Anharmonic zero-point energy of the difluorosilyl radical

In dimensionless normal coordinates q ∈ ℝ⁶, without rotational and Coriolis terms, model the difluorosilyl radical (SMILES F[SiH]F) by H = Σωᵢ(pᵢ² + qᵢ²)/2 + V₃ + V₄ + 2Σqᵢ⁶, with pᵢ = −i∂ᵢ. In cm⁻¹, ω₁ = 2128 (Si–H stretch), ω₂ = 919 (Si–F stretch), ω₃ = 847 (Si–F stretch), ω₄ = 747 (bend), ω₅ = 747 (bend) and ω₆ = 302 (bend), and

V₃ = −213q₁³ + 80q₁q₂q₄ − 69q₁q₃q₅ + 147q₁q₄² + 144q₁q₅² − 109q₂²q₃ + 26q₂q₃q₄ − 28q₃³ − 20q₃²q₆ + 14q₃q₆² − 37q₄²q₅ + 25q₄²q₆ − 6.9q₆³,
V₄ = 27q₁⁴ − 4.5q₁²q₂² − 37q₁²q₂q₄ − 3.5q₁²q₃² + 30q₁²q₃q₅ − 79q₁²q₄² − 76q₁²q₅² − 0.99q₁²q₆² + 1.7q₂⁴ + 11q₂²q₃² + 2q₂²q₄² + 0.38q₂²q₅² − 5q₂²q₆² + 1.2q₃⁴ + 0.42q₃²q₄² − 2.5q₃²q₆² + 7.1q₄⁴ + 13q₄²q₅² + 6q₅⁴ − 0.91q₅²q₆² + 0.91q₆⁴.

These are the leading terms, rounded, of a fit to B3LYP/def2-TZVPP gradients (dropping the other terms can break the symmetry), and the sextic wall is added by hand. Bound the lowest eigenvalue E. All claims are about this model, not about experiment.

Bounds, including any figure marked "at least", are rounded outwards (lower ones down, upper ones up), and the threshold for t is rounded up. Widths and percentages come from the printed numbers.

The wall is needed. Without it, the potential along q = t(1, 0, 0, 0, 1, 0) is 1437.5t² − 69t³ − 43t⁴, negative beyond t = 5.04, so a wave packet moved out there has arbitrarily low energy.

The harmonic ground state has energy 2845, plus ¾(27 + 1.7 + 1.2 + 7.1 + 6 + 0.91) + ¼(−4.5 − 3.5 − 79 − 76 − 0.99 + 11 + 2 + 0.38 − 5 + 0.42 − 2.5 + 13 − 0.91) = −3.4675 from V₄ and 22.5 from the wall. So E ≤ 2864.0325. At second order, V₃'s mean slopes lower this by 174²/4256 + 89.5²/1694 + 18.5²/1494 + 7.85²/604 = 12.173, and its three-quantum states by 10.358 (5.330 from q₁³). The result, 2841.502, is no bound.

For polynomials Wᵢ(q), ‖(∂ᵢ + Wᵢ)ψ‖² ≥ 0 says that pᵢ² ≥ ∂ᵢWᵢ − Wᵢ². So E ≥ L if the potential plus Σωᵢ(∂ᵢWᵢ − Wᵢ²)/2 − L is a sum of squares. A semidefinite program finds W and Gram matrices of sizes 50 and 34, which are then made exact and checked. The slack is the distance from L to the best upper bound, 2841.29, relative to the 22.7 by which the harmonic state lies above that.

terms in Wᵢ | coefficients | L | slack | time
linear | 24 | 1986.9 | 3760% | 700 ms
linear, and qᵢ², qᵢ³ | 34 | 2494.4 | 1530% | 1.2 s
any quadratic (without qᵢ³) | 92 | 2391.6 | 1980% | 1.1 s
cubic in qᵢ and one other mode | 132 | 2790.0 | 226% | 1.2 s
any cubic | 268 | 2830.7 | 47% | 3.1 s

Ritz's method gives E ≤ 2851.41 with up to 2 quanta (28 states), 2841.47 with up to 4 quanta (210 states), 2841.33 with up to 6 quanta (924 states) and 2841.29 with up to 10 quanta (8008 states).

The last certificate's largest terms are

W₁ ≈ 0.989q₁ − 0.098q₁² − 0.066 + 0.034q₄²
W₂ ≈ 1.003q₂ − 0.08q₂q₃ + 0.026q₁q₄ − 0.012q₁²q₄
W₃ ≈ 1.005q₃ − 0.07 − 0.039q₂² − 0.031q₃²
W₄ ≈ 0.998q₄ + 0.099q₁q₄ − 0.048q₁²q₄ − 0.036q₄q₅
W₅ ≈ 0.998q₅ + 0.096q₁q₅ − 0.048q₁²q₅ − 0.028q₁q₃
W₆ ≈ 1.017q₆ + 0.021q₆³ − 0.021q₆² + 0.019q₃q₆

To first order, −213q₁³ calls for 3·(−213)/6384 = −0.10 as the coefficient of q₁² in W₁; the optimum has −0.098. The dual program is a relaxation: it minimizes the energy over moments of q that obey just these inequalities. The next table gives the fall in L when one Wᵢ alone is kept linear, and uncertified moments for linear W / cubic W / the best Ritz state.

mode | loss | ⟨q⟩ | ⟨q²⟩ | ⟨q⁴⟩
1 (2128) | 170 | −0.114 / 0.084 / 0.081 | 0.758 / 0.531 / 0.524 | 9.61 / 0.82 / 0.83
2 (919) | 2.8 | 0 | 0.727 / 0.499 / 0.494 | 3.50 / 0.74 / 0.72
3 (847) | 13 | 0.043 / 0.101 / 0.097 | 0.713 / 0.507 / 0.501 | 2.91 / 0.77 / 0.75
4 (747) | 4.5 | 0 | 0.936 / 0.499 / 0.493 | 11.05 / 0.76 / 0.72
5 (747) | 4.3 | 0.025 / 0.023 / 0.022 | 0.898 / 0.501 / 0.495 | 10.48 / 0.76 / 0.72
6 (302) | 3.5 | −0.017 / 0.023 / 0.021 | 0.518 / 0.484 / 0.475 | 0.91 / 0.70 / 0.66

Of the first row's slack, the second row (one-mode terms) removes 59%, and the fourth (those and pairs of modes) 94%. For this model of the difluorosilyl radical, 2830.7 ≤ E ≤ 2841.29, a width of 0.37% of E. The harmonic value 2845 is too high by at least 3.7, and the second-order one is too high by at least 0.21. With the wall raised from 2, the same methods give [2857, 2881] (width 24) at 6 and [2934, 2985] (width 51) at 20.

Gaps and ratios use the printed bounds unless stated. Intermediate decimals and uncertified values are each rounded from full precision, but the second-order result uses the printed terms. The final lower bound is the row 'any cubic', and needs its whole certificate, not just the terms printed.